Free energy of the repulsive lattice gas on the square lattice

The infinite square lattice has a site at each integer (x,y). Bonds join sites that differ by (1,0) or (0,1). Each site holds n = 0 or 1 particles. The Boltzmann weight has a factor (1/10)^(nᵢnⱼ) for each bond and 3^nᵢ for each site. Bound κ = lim Z^(1/N), where Z sums these weights on a rectangle of N sites with free boundaries. The free energy per site is −kT ln κ.

Bounds are rounded outwards (lower ones down, upper ones up), and the gaps between them come from the printed numbers.

Let λₙ and μₙ be the growth factors of Z per row on an open strip and on a cylinder, with rows of n sites. Building Z column by column instead uses a matrix S that is symmetric, because the weights are mirror symmetric. Rayleigh's principle for S, with half of a strip as trial vector, gives κ^(n−m) ≥ λₙ/λₘ for odd m < n, and tr Sⁿ gives κⁿ ≤ μₙ for even n (Calkin–Wilf).

Each growth factor is the top eigenvalue of a transfer matrix T. Rows equivalent under spatial symmetry form one class. Entry (i, j) sums the weights of all rows of class j that can follow one of class i.

Strip of 1, on 0, 1: 10T = [10 30; 10 3], so λ₁ = (13 + √1249)/20 ≈ 2.4171.
Strip of 2, on 00, 01, 11: 1000T = [1000 6000 900; 1000 3300 90; 1000 600 9] maps (47, 29, 13) to (232700, 143870, 64517), so 232700/47 ≤ 1000λ₂ ≤ 64517/13. Numerically, λ₂ ≈ 4.9581.
Cylinder of 2, joined both ways round, on 00, 01, 11: 10000T = [10000 60000 900; 10000 33000 90; 10000 6000 9] maps (14, 9, 4) to (683600, 437360, 194036), so 194036/4 ≤ 10000μ₂ ≤ 683600/14. Numerically, μ₂ ≈ 4.8662.
Strip of 3, on 000, 001, 010, 011, 101, 111: 100000T = [100000 600000 300000 180000 900000 27000; 100000 330000 300000 99000 90000 2700; 100000 600000 30000 18000 900000 2700; 100000 330000 30000 9900 90000 270; 100000 60000 300000 18000 9000 270; 100000 60000 30000 1800 9000 27] maps (45, 25, 34, 15, 16, 7) to (46989000, 25893900, 35208900, 15360390, 16615890, 7191189), so 15360390/15 ≤ 100000λ₃ ≤ 46989000/45. Numerically, λ₃ ≈ 10.373.

Each eigenvalue lies between a Rayleigh quotient and the largest ratio (Tv)ᵢ/vᵢ of a positive vector (Collatz–Wielandt), and what follows uses those enclosures unrounded, or the exact values. The table skips some odd n, takes the best m, and gives the least gap so far in ln κ over the estimated entropy, Δ ≈ 0.44 per site.
n | m | κ ≥ | κ ≤ | gap/Δ | time
2 | 1 | 2.0512 | 2.2060 | 17% | <0.01 s
3 | 1 | 2.0715 | – | 14% | <0.01 s
4 | 3 | 2.0870 | 2.1068 | 2.1% | <0.01 s
5 | 3 | 2.0874 | – | 2.1% | <0.01 s
6 | 5 | 2.0877 | 2.0930 | 0.58% | <0.01 s
8 | 7 | 2.0877 | 2.0895 | 0.20% | <0.01 s
10 | 9 | 2.08773 | 2.08839 | 0.072% | <0.01 s
12 | 11 | 2.08773 | 2.08800 | 0.029% | 0.03 s
14 | 13 | 2.08773 | 2.08785 | 0.013% | 0.1 s
16 | 15 | 2.087737 | 2.087783 | 0.0050% | 0.8 s

Parity matters here: λ₃/λ₂ = 2.0921 exceeds κ and μ₃^(1/3) = 2.033 is below κ.

Altogether 0.736080 ≤ ln κ ≤ 0.736103. With all weights raised to the powers 1 ∓ 0.02, μ₁₆ gives κ ≤ 2.075604 and κ ≤ 2.100259. As ln κ is convex in that power, chords to κ ≥ 2.087737 bound its slope, the mean log weight per site: 0.2914 ≤ ⟨ln w⟩ ≤ 0.2990. So the entropy has 0.4370 ≤ ln κ − ⟨ln w⟩ ≤ 0.4448.